Building a superpotential for a cored Dehnen halo, one function at a time

In the continuum in three dimensions, H = −½∇² + V(r) (ħ = 1, unit mass), with V(r) = −3(1 + 2r)/(1 + r)². Bound the lowest level E with ℓ = 0 and with ℓ = 1 by factorizing H. Errors are relative to the binding energy.

Bounds are rounded outwards (lower ones down, upper ones up). Errors come from the printed numbers, unless stated otherwise.

For ℓ = 0 and any φ(r), let A = d/dr − 1/r + φ. On reduced radial functions H = ½A†A + L, where L = V + ½(φ′ + 2φ/r − φ²), so E ≥ inf L (Barta), as A†A ≥ 0. If the solution of Au = 0 has a finite norm and energy, it gives the upper bound ⟨L⟩. Maximizing inf L is a convex problem. Of 27 candidate terms, each step adds the one that does best and can be rounded and proved in interval arithmetic, with near ties going to the shorter formula. A few of the others, picked by rank, are compared with it, using unrounded and uncertified optima. The tables give each step's bounds, L at a few radii, and the time to round and prove the lower bound. Errors are measured from the middle of the node count's interval.

1. Alone, r/√(1 + r²) leaves an error of 4.3%. Using r e^(−0.5r) instead would make it 1.2 times as large, and using r/(4 + r²) instead would make it 1.2 times as large. With φ = r/√(1 + r²), L = 1.5/√(1 + r²) − 0.5r²/(1 + r²) − 3/(1 + r)² − 6r/(1 + r)² − 0.5r²/(1 + r²)^(3/2) ≥ −1.633, tightest at r ≈ 1.3. Here u = r exp(−√(1 + r²)).
2. Adding r e^(−0.2r) removes 83% of the error. That gain would be 94% as large with r/√(25 + r²), under 1% with 1/√r and under 1% with a constant. With φ = 0.56r/√(1 + r²) + 0.392r e^(−0.2r), L = 0.588e^(−0.2r) − 0.0392r e^(−0.2r) + 0.84/√(1 + r²) − 0.076832r²e^(−0.4r) − 0.21952r²e^(−0.2r)/√(1 + r²) − 0.1568r²/(1 + r²) − 3/(1 + r)² − 6r/(1 + r)² − 0.28r²/(1 + r²)^(3/2) ≥ −1.578, tightest at r ≈ 1.8. Here u = r exp(−0.56√(1 + r²) + 9.8e^(−0.2r) + 1.96r e^(−0.2r)).
3. Adding r/(0.25 + r²) removes 90% of the error. That gain would be 99% as large with r e^(−r), 97% with 1/(2 + r) and 86% with 1/r. With φ = 0.435r/√(1 + r²) + 0.4685r e^(−0.2r) + 0.0147r/(0.25 + r²), φ′ = 0.435/(1 + r²)^(3/2) + 0.0937(5 − r)e^(−0.2r) − 0.0588(1 + 2r)(2r − 1)/(1 + 4r²)² and L ≥ −1.5675, tightest at r ≈ 1.1 and 2.5.
4. Adding r e^(−0.04r²) removes 72% of the error. That gain would be 15% as large with r/(25 + r²). With φ = 0.377r/√(1 + r²) + 0.67r e^(−0.2r) + 0.0121r/(0.25 + r²) − 0.12605r e^(−0.04r²), φ′ = 0.377/(1 + r²)^(3/2) + 0.134(5 − r)e^(−0.2r) − 0.0484(1 + 2r)(2r − 1)/(1 + 4r²)² + 0.005042(2r² − 25)e^(−0.04r²) and L ≥ −1.5667, tightest at r ≈ 1.3 and 3.1.
5. Adding r e^(−r²) removes 75% of the error. That gain would be 96% as large with r e^(−2r). With φ = 0.3747r/√(1 + r²) + 0.682r e^(−0.2r) + 0.0137r/(0.25 + r²) − 0.13462r e^(−0.04r²) − 0.00378r e^(−r²), φ′ = 0.3747/(1 + r²)^(3/2) + 0.1364(5 − r)e^(−0.2r) − 0.0548(1 + 2r)(2r − 1)/(1 + 4r²)² + 0.0053848(2r² − 25)e^(−0.04r²) + 0.00378(2r² − 1)e^(−r²) and L ≥ −1.566471, tightest at r ≈ 0.53, 1.2 and 2.3.

A validated node count gives −1.56639354 < E < −1.56639353.
step | lower | error | upper | error | L(0.2) | L(0.81) | L(1.5) | L(2.3) | L(4) | time
1 | −1.633 | 4.3% | −1.5565 | 0.63% | −1.484 | −1.586 | −1.626 | −1.533 | −1.301 | 20 ms
2 | −1.578 | 0.74% | −1.56628 | 0.0072% | −1.563 | −1.553 | −1.576 | −1.574 | −1.525 | 50 ms
3 | −1.5675 | 0.071% | −1.566364 | 0.0019% | −1.5670 | −1.5670 | −1.5668 | −1.5673 | −1.5429 | 0.1 s
4 | −1.5667 | 0.020% | −1.56639329 | 0.000016% | −1.56555 | −1.56601 | −1.56659 | −1.56641 | −1.56570 | 0.1 s
5 | −1.566471 | 0.0049% | −1.56639342 | 7.3×10⁻⁶% | −1.56253 | −1.566384 | −1.566452 | −1.566466 | −1.566345 | 0.2 s

Refitting without one term multiplies the final unrounded error by 420 (r/√(1 + r²)), 44 (r e^(−0.2r)), 60 (r/(0.25 + r²)), 13 (r e^(−0.04r²)) and 3.9 (r e^(−r²)). At step 5 the dual optimum (uncertified), the lowest-energy distribution that these terms can't rule out, puts probabilities 0.154, 0.463, 0.333 and 0.050 at r ≈ 0.518, 1.24, 2.18 and 3.60. Its ⟨r⟩ ≈ 1.56 and ⟨V⟩ ≈ −1.96 compare with the true 1.56 and −1.96.

For ℓ = 1, L = V + ½(φ′ + 4φ/r − φ²).

1. Alone, r/√(0.25 + r²) leaves an error of 7.1%. Using a constant instead would make it 1.2 times as large, and using r/(4 + r²) instead would make it 1.4 times as large. With φ = r/√(0.25 + r²), L = 2.5/√(0.25 + r²) − 0.5r²/(0.25 + r²) − 3/(1 + r)² − 6r/(1 + r)² − 0.5r²/(0.25 + r²)^(3/2) ≥ −1.161, tightest at r ≈ 2.3. Here u = r² exp(−√(0.25 + r²)).
2. Adding r e^(−0.2r) removes 93% of the error. That gain would be 98% as large with r/(25 + r²). With φ = 0.25r/√(0.25 + r²) + 0.445r e^(−0.2r), L = 1.1125e^(−0.2r) − 0.0445r e^(−0.2r) + 0.625/√(0.25 + r²) − 0.0990125r²e^(−0.4r) − 0.11125r²e^(−0.2r)/√(0.25 + r²) − 0.03125r²/(0.25 + r²) − 3/(1 + r)² − 6r/(1 + r)² − 0.125r²/(0.25 + r²)^(3/2) ≥ −1.0896, tightest at r ≈ 3.3. Here u = r² exp(−0.25√(0.25 + r²) + 11.125e^(−0.2r) + 2.225r e^(−0.2r)).
3. Adding r e^(−0.04r²) removes 47% of the error. That gain would be 58% as large with r/(25 + r²). With φ = 0.23r/√(0.25 + r²) + 0.6r e^(−0.2r) − 0.1081r e^(−0.04r²), φ′ = 0.46/(1 + 4r²)^(3/2) + 0.12(5 − r)e^(−0.2r) + 0.004324(2r² − 25)e^(−0.04r²) and L ≥ −1.0872, tightest at r ≈ 1.6 and 4.3.

A validated node count gives −1.0844507 < E < −1.0844506.
step | lower | error | upper | error | L(0.7) | L(1.6) | L(2.5) | L(3.6) | L(6) | time
1 | −1.161 | 7.1% | −1.072 | 1.1% | −0.301 | −1.100 | −1.158 | −1.100 | −0.960 | 20 ms
2 | −1.0896 | 0.47% | −1.08410 | 0.032% | −1.0334 | −1.0884 | −1.0872 | −1.0886 | −1.0128 | 50 ms
3 | −1.0872 | 0.25% | −1.084412 | 0.0036% | −1.0211 | −1.0870 | −1.0855 | −1.0866 | −1.0758 | 70 ms

At step 2 the dual optimum (uncertified), the lowest-energy distribution that these terms can't rule out, puts probabilities 0.345 and 0.655 at r ≈ 1.42 and 3.20. Its ⟨r⟩ ≈ 2.59 and ⟨V⟩ ≈ −1.50 compare with the true 2.62 and −1.50.

These factorizations alone put the excitation energy between 0.4791 and 0.4821.